Sharing out the kinetic energy in H₁₂¹¹⁺ as a staggered pentagonal dumbbell

Nucleus 1 (charge 1) is at (0,0,0.48); nucleus 2 (charge 1) is at (0,0,−0.48); nuclei 3–7 (charge 1) are at height z = 0.96, 0.68 from the z axis, at azimuths 0°, 72°, …, 288°; nuclei 8–12 (charge 1) are at height z = −0.96, 0.68 from the z axis, at azimuths 36°, 108°, …, 324°. They are held fixed. An electron in ℝ³, at distances r₁, …, r₁₂ from them, has H = −½Δ − 1/r₁ − … − 1/r₁₂ in atomic units. How well do fragments of fewer than 12 nuclei bound its ground energy E from below?

Bounds are rounded outwards (lower ones down, upper ones up). Gaps, and the percentages of them closed, come from the printed bounds.

The point group D₅d makes the sites within {1,2} and {3–12} equivalent. The distances are
site | to 1,2 | to 3–12
1 | 0.96 | 0.832 (×5), 1.59 (×5)
3 | 0.832, 1.59 | 0.799 (×2), 1.29 (×2), 1.97 (×2), 2.21 (×2), 2.35

If H is an average of Hamiltonians with charges on fewer sites, E is at least the average of their ground energies, since H's ground state is a trial state for each of these fragments. If each fragment's weight is shared among its images under D₅d, it's enough to match the total charges 2 on {1,2} and 10 on {3–12}. Single atoms do best with charge 12 each and the weights 1/6 and 5/6, which gives E ≥ −72. For more sites, a search with linear programs picks weights, and charges in steps of 0.5. Beyond pairs it skips some sets of sites, favouring the most spread out. Pairs are certified in spheroidal coordinates, larger fragments by Birman–Schwinger.

With nearest-neighbour pairs:
−½Δ − 6/r₁ − 6/r₃ (sites 0.832 apart) ≥ −26.10, weight 1/3
−½Δ − 6/r₃ − 6/r₄ (sites 0.799 apart) ≥ −26.52, weight 2/3
The charges add up: (1/3)(6) = 2 on {1,2}; (1/3)(6) + (2/3)(12) = 10 on {3–12}. So E ≥ −(1/3)(26.10) − (2/3)(26.52) ≥ −26.38.

With all pairs:
−½Δ − 6/r₁ − 6/r₈ (sites 1.59 apart) ≥ −21.80, weight 1/3
−½Δ − 6/r₃ − 6/r₁₀ (sites 2.35 apart) ≥ −20.56, weight 2/3
The charges add up: (1/3)(6) = 2 on {1,2}; (1/3)(6) + (2/3)(12) = 10 on {3–12}. So E ≥ −(1/3)(21.80) − (2/3)(20.56) ≥ −20.98.

With triples:
−½Δ − 4/r₁ − 4/r₈ − 4/r₁₀ (sites 1.59, 1.59, 1.29 apart) ≥ −14.10, weight 1/2
−½Δ − 4/r₃ − 4/r₅ − 4/r₁₁ (sites 1.29, 2.21, 2.21 apart) ≥ −13.34, weight 1/2
The charges add up: (1/2)(4) = 2 on {1,2}; (1/2)(8) + (1/2)(12) = 10 on {3–12}. So E ≥ −(1/2)(14.10) − (1/2)(13.34) ≥ −13.72.

With quadruples:
−½Δ − 2.5/r₁ − 2.5/r₃ − 3/r₉ − 3/r₁₁ (sites 0.832, 1.59, 1.59, 2.21, 2.21, 1.29 apart) ≥ −10.39, weight 4/11
−½Δ − 3/r₁ − 3/r₃ − 3.5/r₉ − 3.5/r₁₁ ≥ −13.04, weight 4/11
−½Δ − 3/r₃ − 3/r₅ − 3/r₁₀ − 3/r₁₂ (sites 1.29, 2.35, 1.97, 1.97, 2.35, 1.29 apart) ≥ −10.29, weight 3/11
The charges add up: (4/11)(2.5) + (4/11)(3) = 2 on {1,2}; (4/11)(8.5) + (4/11)(10) + (3/11)(12) = 10 on {3–12}. So E ≥ −(4/11)(10.39) − (4/11)(13.04) − (3/11)(10.29) ≥ −11.33.

All 12 nuclei together, with 17 Sturmian shells each, give −10.0715 ≤ E ≤ −10.0689 in 4.0 s. Gaps are measured from −10.0689.
fragments | site sets tried | lower | gap/(−E) | previous gap closed | added time
atoms | 2 | −72 | 615% | – | –
nearest-neighbour pairs | 2 | −26.38 | 162% | 74% | 0.2 s
all pairs | 8 | −20.98 | 108% | 33% | 0.5 s
triples | 7 | −13.72 | 36% | 67% | 14 s
quadruples | 10 | −11.33 | 13% | 65% | 31 s

By weight, the chosen pairs are 2.10 apart, against 1.51 over all 66 pairs. Searching again without one pair and its equivalents takes −20.98 to −21.27 for {1,8} and −21.08 for {3,10}. The pair bound lets each fragment choose its own state, with these uncertified moments:
state | ⟨−½Δ⟩ | ⟨1/r⟩ at 1,2 | ⟨1/r⟩ at 3–12
{1,8}, charges 6, 6 | 17.8 | 3.30 | 3.30
{3,10}, charges 6, 6 | 18.0 | – | 3.21
all 12 | 1.8 | 1.46 | 0.896
On average they pay 17.9 of kinetic energy for 38.9 of attraction, where the real state pays 1.8 for 11.9.

The nuclei repel by at least 51.30, so the −26.38 from nearest-neighbour pairs, unlike the atoms' bound, puts this geometry above −0.5, the energy of hydrogen and 11 distant bare nuclei.